Quantum free energy of a crystal with the caesium chloride structure at T = 1/4

An infinite crystal has lattice vectors (2, 0, 0), (0, 2, 0) and (0, 0, 2), with A of mass 3 at (0, 0, 0) and B of mass 1 at (1, 1, 1). Each pair along a unit vector n has energy ½κ(n·(u − u′))² in its displacements, with κ = 6 at distance √3 and κ = 1 at distance 2. With ħ and Boltzmann's constant 1, bound W, the excess of the quantum over the classical free energy per mode.

Bounds are rounded outwards (lower ones down, upper ones up), and the gaps between them come from the printed numbers.

W is the mean of g = T ln(sinh y/y), y = 2√x, over the eigenvalues x = ω² of D, the matrix of force constants with each row divided by the mass of its site. As a sum of T ln(1 + x/ν²) over Matsubara frequencies ν, g(x) has derivatives of alternating sign. Since (a − b)² ≤ 2a² + 2b² for each spring, x is at most twice the highest ω² of one atom with the rest clamped, so x ≤ 36.

Site A has eight springs of 6 to mass 1 and six springs of 1 to mass 3, so its own block of D has eigenvalues 6, 6, 6 and it adds to tr D² 3×6² + 8×12 + 6×1/9 = 614/3.
Site B has eight springs of 6 to mass 3 and six springs of 1 to mass 1, so its own block of D has eigenvalues 18, 18, 18 and it adds to tr D² 3×18² + 8×12 + 6×1 = 1074.

For k = 0, 1, …, the moments mₖ = ⟨xᵏ⟩ begin 1, 12, 1918/9, 12760/3, 2377618/27, 50071064/27. The means of (36 − x)xᵏ begin 24, 1970/9, 10256/3, 1756622/27, 35523184/27.

A Gauss, Radau or Lobatto rule replaces the spectrum by a few weighted nodes with the same moments up to order K, fixing none, one or both ends of x's range as nodes. The others are the roots of a polynomial that is orthogonal under the weight which vanishes at those ends. The rule integrates a Hermite interpolant of g, whose remainder has one sign, so rules with a node at 0 give lower bounds and the others upper bounds.
K = 1: Lobatto gives (2/3) g(0) + (1/3) g(36), so W ≥ 0.735.
   Gauss gives g(12), so W ≤ 1.075.
K = 2: Radau gives (311/959) g(0) + (648/959) g(959/54), so W ≥ 0.946.
   Radau gives 0.8929 g(985/108) + (311/2903) g(36) ≈ 0.7921 + 0.2363, so W ≤ 1.029.
K = 3: Lobatto gives 0.2774 g(0) + 0.6876 g(15.62) + 0.03501 g(36) ≈ 0 + 0.884 + 0.077, so W ≥ 0.961.
   Gauss, from the roots of 2799x² − 68688x + 227758, gives 0.51624 g(3.9524) + 0.4838 g(20.59) ≈ 0.246 + 0.747, so W ≤ 0.993.
K = 4: Radau, from the roots of 341637x² − 9129906x + 41049031, gives 0.104675 g(0) + 0.445263 g(5.7207) + 0.450062 g(21.003) ≈ 0 + 0.2811 + 0.7040, so W ≥ 0.9851.
   Radau, from the roots of x² − 23.8207x + 74.8087, gives 0.49844 g(3.7221) + 0.4975 g(20.10) + 0.004037 g(36) ≈ 0.22613 + 0.75619 + 0.00890, so W ≤ 0.9913.

Gaps are relative to the last row's midpoint, W ≈ 0.989, and some odd K are skipped.
K | W ≥ | W ≤ | gap/W
5 | 0.9869 | 0.9900 | 0.31%
6 | 0.9886 | 0.9898 | 0.12%
7 | 0.98877 | 0.98924 | 0.048%
8 | 0.98902 | 0.98921 | 0.019%
10 | 0.989130 | 0.989165 | 0.0035%
12 | 0.9891391 | 0.9891466 | 0.00076%
These rules and 12 exact moments took 0.6 s. The Wigner–Kirkwood series begins with about 2.000 − 4.736 + 24.00 − 149.1 ≈ −127.8, with growing terms. At K = 8, knowing only x ≤ 72 gives W ≤ 0.98922, and having no ceiling W ≤ 0.98924, which multiply the gap by 1.1 and 1.2.

Doubling the mass of every B changes the moments to 1, 15/2, 2695/36, 10175/12, 4410433/432, …, and K = 12 then gives 0.7309179 ≤ W′ ≤ 0.7309194. The reduced isotopic partition-function ratio r per B has ln r = 6(W − W′)/T, so 6.19727 ≤ ln r ≤ 6.19749, where Bigeleisen and Mayer's first-order formula gives 18.0.